From DQ towards DQG, one inequality at a time: nitrophosphaethyne (CNO₂P) with N–O1 at 2.1 Å, (6e, 6o)

The model geometry is planar C2v, with these bond lengths in Å: C–P 1.56; C–N 1.37; each N–O 1.22. Angles: P–C–N 180°, O1–N–C 117°. From there N–O1 is set to 2.1 Å, the pieces moving rigidly. H is the Coulomb Hamiltonian of 6 electrons in the 6 natural orbitals of a ¹A′ CASSCF/6-31G solution, with 19 inner orbitals (16 a′, 3 a″) kept full. This finite model is defined by its integrals in double precision, and its lower bounds say nothing about the continuum.

Orbitals (Cs labels; main atomic weights):
1 (a′): σ(N–O2); O2 2p 57%, N 2p 36%
2 (a′): mixed; O1 2p 51%, O2 2p 42%
3 (a″): mixed π; O1 2p 53%, N 2p 28%
4 (a″): π*(N–O); O1 2p 46%, N 2p 32%
5 (a′): σ*(N–O1); O1 2p 46%, O2 2p 31%
6 (a′): σ*(N–O2); N 2p 35%, O2 2p 33%

The determinant Φ with occupations |222000⟩ lies at −582.0187 hartree. E is H's lowest singlet eigenvalue, in millihartree (mEh) from there, and −E will be called the correlation energy. Starting from the DQ lower bound, how much does each short violated inequality of type G buy?

Energy bounds are rounded outwards (lower ones down, upper ones up). The gaps and percentages that follow come from the printed numbers.

⟨H⟩ is linear in the one- and two-electron density matrices (the moments), so its minimum under conditions that every state obeys is a lower bound, here certified in interval arithmetic. The minimizing moments are called the optimum. With annihilators a, occupations n = a†a and their total N, ⟨B†B⟩ ≥ 0 for any linear combination B of monomials aa (D), a†a† (Q) or a†a (G). The moments are spin-invariant, and obey the sum rules ⟨X(N − 6)⟩ = ⟨XS_z⟩ = 0 for X = 1 or a†a.

Full CI (95 ¹A′ functions) gives a state Ψ with the leading weights |222000⟩ 0.389, |220200⟩ 0.221, |211110⟩ 0.153, |202020⟩ 0.125, |200220⟩ 0.099, |022002⟩ 0.0034 and occupations 1.981, 1.389, 1.195, 0.805, 0.611, 0.019. With such a weight, Φ may lie well above the Hartree–Fock determinant, which would make relative gaps look smaller. Ψ proves E ≤ −381.58 and is numerically exact, so a lower bound's gap to that is its own slack. DQ gives E ≥ −1196.5, a gap of 214% of the correlation energy, and DQG gives E ≥ −387.78 (1.6%, in 0.08 s). Each step below finds a few monomials that expose a violation in the last optimum, imposes the condition on all their combinations (a small block of its matrix), and minimizes again. Progress is given as a share of the way from DQ to DQG. Moments are uncertified, and those of the DQ optimum include the occupations 1.891, 1.076, 1.076, 0.924, 0.928, 0.105.

Step 1. The optimum violates G on orbitals 3 [mixed π] and 4 [π*(N–O)]. Take B₁ = a†₄↓a₃↓ and B₂ = a†₃↑a₄↑.
rounded mean of | Ψ | DQ
B₁†B₁ = n₃↓(1−n₄↓) = n₃↓ − n₃↓n₄↓ | 0.547 | 0.273
B₂†B₂ = (1−n₃↑)n₄↑ = n₄↑ − n₃↑n₄↑ | 0.351 | 0.197
B₁†B₂ = a†₃↓a₄↓a†₃↑a₄↑ = a†₃↑a†₃↓a₄↓a₄↑ | −0.409 | −0.423
In the last column the cross term's size exceeds the Cauchy–Schwarz limit √(0.273×0.197) = 0.232. For B = B₁ + B₂, ⟨B†B⟩ = 0.273 + 0.197 − 2×0.423 = −0.376, against 0.080 in Ψ. Then E ≥ −1196.2, up by 0.3, and 0.04% of the way.

Step 2. The optimum violates G on orbitals 2 [mixed], 3 [mixed π], 4 [π*(N–O)] and 5 [σ*(N–O1)]. Take B₁ = a†₂↑a₃↑ and B₂ = a†₅↓a₄↓.
rounded mean of | Ψ | after step 1
B₁†B₁ = (1−n₂↑)n₃↑ = n₃↑ − n₂↑n₃↑ | 0.196 | 0.181
B₂†B₂ = n₄↓(1−n₅↓) = n₄↓ − n₄↓n₅↓ | 0.293 | 0.180
B₁†B₂ = a†₃↑a₂↑a†₅↓a₄↓ = a†₃↑a†₅↓a₄↓a₂↑ | −0.187 | −0.411
In the last column the cross term's size exceeds the Cauchy–Schwarz limit √(0.181×0.180) = 0.180. For B = B₁ + B₂, ⟨B†B⟩ = 0.181 + 0.180 − 2×0.411 = −0.461, against 0.115 in Ψ. Then E ≥ −1194.7, up by 1.5, and 0.2% of the way.

Step 3. The optimum violates G on orbitals 2 [mixed], 3 [mixed π], 4 [π*(N–O)] and 5 [σ*(N–O1)]. Take B₁ = a†₂↑a₅↑, B₂ = a†₄↑a₃↑ and B₃ = a†₃↓a₄↓.
rounded mean of | Ψ | after step 2
B₁†B₁ = (1−n₂↑)n₅↑ = n₅↑ − n₂↑n₅↑ | 0.254 | 0.417
B₂†B₂ = n₃↑(1−n₄↑) = n₃↑ − n₃↑n₄↑ | 0.547 | 0.413
B₃†B₃ = (1−n₃↓)n₄↓ = n₄↓ − n₃↓n₄↓ | 0.351 | 0.331
B₁†B₂ = a†₅↑a₂↑a†₄↑a₃↑ = −a†₄↑a†₅↑a₃↑a₂↑ | 0.084 | −0.348
B₁†B₃ = a†₅↑a₂↑a†₃↓a₄↓ = −a†₃↓a†₅↑a₄↓a₂↑ | −0.074 | −0.216
B₂†B₃ = a†₃↑a₄↑a†₃↓a₄↓ = a†₃↑a†₃↓a₄↓a₄↑ | −0.409 | −0.370
For B = B₁ + B₂ + B₃, the last column gives ⟨B†B⟩ = 0.417 + 0.413 + 0.331 − 2×0.348 − 2×0.216 − 2×0.370 = −0.707, against 0.354 in Ψ. Then E ≥ −1188.4, up by 6.3, and 1.0% of the way.

Step 4. The optimum violates G on orbitals 2 [mixed], 3 [mixed π], 4 [π*(N–O)] and 5 [σ*(N–O1)]. Take B₁ = a†₅↑a₃↓ and B₂ = a†₂↑a₄↓.
rounded mean of | Ψ | after step 3
B₁†B₁ = n₃↓(1−n₅↑) = n₃↓ − n₃↓n₅↑ | 0.412 | 0.464
B₂†B₂ = (1−n₂↑)n₄↓ = n₄↓ − n₂↑n₄↓ | 0.120 | 0.386
B₁†B₂ = a†₃↓a₅↑a†₂↑a₄↓ = a†₂↑a†₃↓a₅↑a₄↓ | 0.128 | 0.695
In the last column the cross term's size exceeds the Cauchy–Schwarz limit √(0.464×0.386) = 0.423. For B = B₁ − B₂, ⟨B†B⟩ = 0.464 + 0.386 − 2×0.695 = −0.540, against 0.276 in Ψ. Then E ≥ −1169.8, up by 18.6, and 3.3% of the way.

Step 5. The optimum violates G on orbitals 2 [mixed] and 4 [π*(N–O)]. Take B₁ = a†₄↓a₂↓ and B₂ = a†₂↑a₄↑.
rounded mean of | Ψ | after step 4
B₁†B₁ = n₂↓(1−n₄↓) = n₂↓ − n₂↓n₄↓ | 0.452 | 0.092
B₂†B₂ = (1−n₂↑)n₄↑ = n₄↑ − n₂↑n₄↑ | 0.160 | 0.065
B₁†B₂ = a†₂↓a₄↓a†₂↑a₄↑ = a†₂↑a†₂↓a₄↓a₄↑ | −0.009 | 0.340
In the last column the cross term's size exceeds the Cauchy–Schwarz limit √(0.092×0.065) = 0.077. For B = B₁ − B₂, ⟨B†B⟩ = 0.092 + 0.065 − 2×0.340 = −0.523, against 0.630 in Ψ. Then E ≥ −1169.2, up by 0.6, and 3.4% of the way.

Step 6. The optimum violates G on orbitals 3 [mixed π] and 5 [σ*(N–O1)]. Take B₁ = a†₃↑a₃↓ and B₂ = a†₅↑a₅↓.
rounded mean of | Ψ | after step 5
B₁†B₁ = (1−n₃↑)n₃↓ = n₃↓ − n₃↑n₃↓ | 0.078 | 0.066
B₂†B₂ = (1−n₅↑)n₅↓ = n₅↓ − n₅↑n₅↓ | 0.078 | −0.023
B₁†B₂ = a†₃↓a₃↑a†₅↑a₅↓ = a†₃↓a†₅↑a₅↓a₃↑ | −0.040 | 0.191
The last column's −0.023 for B₂ is already impossible, and the cross term makes it worse. For B = B₁ − B₂, ⟨B†B⟩ = 0.066 − 0.023 − 2×0.191 = −0.339, against 0.236 in Ψ. Then E ≥ −1163.5, up by 5.7, and 4.1% of the way.

Step 7. The optimum violates G on orbitals 2 [mixed], 3 [mixed π], 4 [π*(N–O)] and 5 [σ*(N–O1)]. Take B₁ = a†₅↓a₂↓, B₂ = a†₃↑a₄↑ and B₃ = a†₂↑a₅↑.
rounded mean of | Ψ | after step 6
B₁†B₁ = n₂↓(1−n₅↓) = n₂↓ − n₂↓n₅↓ | 0.643 | 0.377
B₂†B₂ = (1−n₃↑)n₄↑ = n₄↑ − n₃↑n₄↑ | 0.351 | 0.336
B₃†B₃ = (1−n₂↑)n₅↑ = n₅↑ − n₂↑n₅↑ | 0.254 | 0.323
B₁†B₂ = a†₂↓a₅↓a†₃↑a₄↑ = −a†₂↓a†₃↑a₅↓a₄↑ | −0.128 | −0.400
B₁†B₃ = a†₂↓a₅↓a†₂↑a₅↑ = a†₂↑a†₂↓a₅↓a₅↑ | −0.372 | −0.424
B₂†B₃ = a†₄↑a₃↑a†₂↑a₅↑ = −a†₂↑a†₄↑a₅↑a₃↑ | 0.112 | −0.180
For B = B₁ + B₂ + B₃, the last column gives ⟨B†B⟩ = 0.377 + 0.336 + 0.323 − 2×0.400 − 2×0.424 − 2×0.180 = −0.972, against 0.472 in Ψ. Then E ≥ −1132.1, up by 31.4, and 8.0% of the way.

Step 8. The optimum violates G on orbitals 2 [mixed], 5 [σ*(N–O1)] and 6 [σ*(N–O2)]. Take B₁ = a†₂↑a₆↓ and B₂ = a†₅↑a₆↓.
rounded mean of | Ψ | after step 7
B₁†B₁ = (1−n₂↑)n₆↓ = n₆↓ − n₂↑n₆↓ | 0.003 | 0.009
B₂†B₂ = (1−n₅↑)n₆↓ = n₆↓ − n₅↑n₆↓ | 0.006 | 0.009
B₁†B₂ = −n₆↓a†₅↑a₂↑ | 0.000 | −0.064
In the last column the cross term's size exceeds the Cauchy–Schwarz limit √(0.009×0.009) = 0.009. For B = B₁ + B₂, ⟨B†B⟩ = 0.009 + 0.009 − 2×0.064 = −0.110, against 0.009 in Ψ. Then E ≥ −1131.9, up by 0.2, and 8.0% of the way.

Step 9. The optimum violates G on orbitals 1 [σ(N–O2)], 2 [mixed] and 5 [σ*(N–O1)]. Take B₁ = a†₁↑a₂↓ and B₂ = a†₁↑a₅↓.
rounded mean of | Ψ | after step 8
B₁†B₁ = (1−n₁↑)n₂↓ = n₂↓ − n₁↑n₂↓ | 0.007 | 0.013
B₂†B₂ = (1−n₁↑)n₅↓ = n₅↓ − n₁↑n₅↓ | 0.003 | 0.001
B₁†B₂ = (1 − n₁↑)a†₂↓a₅↓ | 0.000 | −0.063
In the last column the cross term's size exceeds the Cauchy–Schwarz limit √(0.013×0.001) = 0.004. For B = B₁ + B₂, ⟨B†B⟩ = 0.013 + 0.001 − 2×0.063 = −0.112, against 0.010 in Ψ. Then E ≥ −1131.4, up by 0.5, and 8.0% of the way.

Step 10. The optimum violates G on orbitals 4 [π*(N–O)] and 5 [σ*(N–O1)]. Take B₁ = a†₅↓a₄↓ and B₂ = a†₄↑a₅↑.
rounded mean of | Ψ | after step 9
B₁†B₁ = n₄↓(1−n₅↓) = n₄↓ − n₄↓n₅↓ | 0.293 | 0.177
B₂†B₂ = (1−n₄↑)n₅↑ = n₅↑ − n₄↑n₅↑ | 0.196 | 0.167
B₁†B₂ = a†₄↓a₅↓a†₄↑a₅↑ = a†₄↑a†₄↓a₅↓a₅↑ | 0.010 | −0.240
In the last column the cross term's size exceeds the Cauchy–Schwarz limit √(0.177×0.167) = 0.172. For B = B₁ + B₂, ⟨B†B⟩ = 0.177 + 0.167 − 2×0.240 = −0.136, against 0.509 in Ψ. Then E ≥ −1131.3, up by 0.1, and 8.1% of the way.

Some later steps, taken in the same way:
step | type | the block's lowest eigenvalue | E ≥ | of the way | gap over −E
15 | G | −0.039 | −1126.0 | 8.7% | 195%
20 | G | −0.046 | −1120.8 | 9.4% | 194%
30 | G | −0.024 | −1116.1 | 9.9% | 192%
40 | G | −0.0023 | −1113.1 | 10% | 192%

At step 10, withdrawing the block of step 1, 2, 3, 4, 5, 6, 7, 8, 9 or 10 would cost under 0.1, under 0.1, 25.1, 28.1, under 0.1, under 0.1, 32.2, 0.6, 0.5 or 0.1 mEh. After step 40, the whole matrix still has an eigenvalue of −0.84 in G.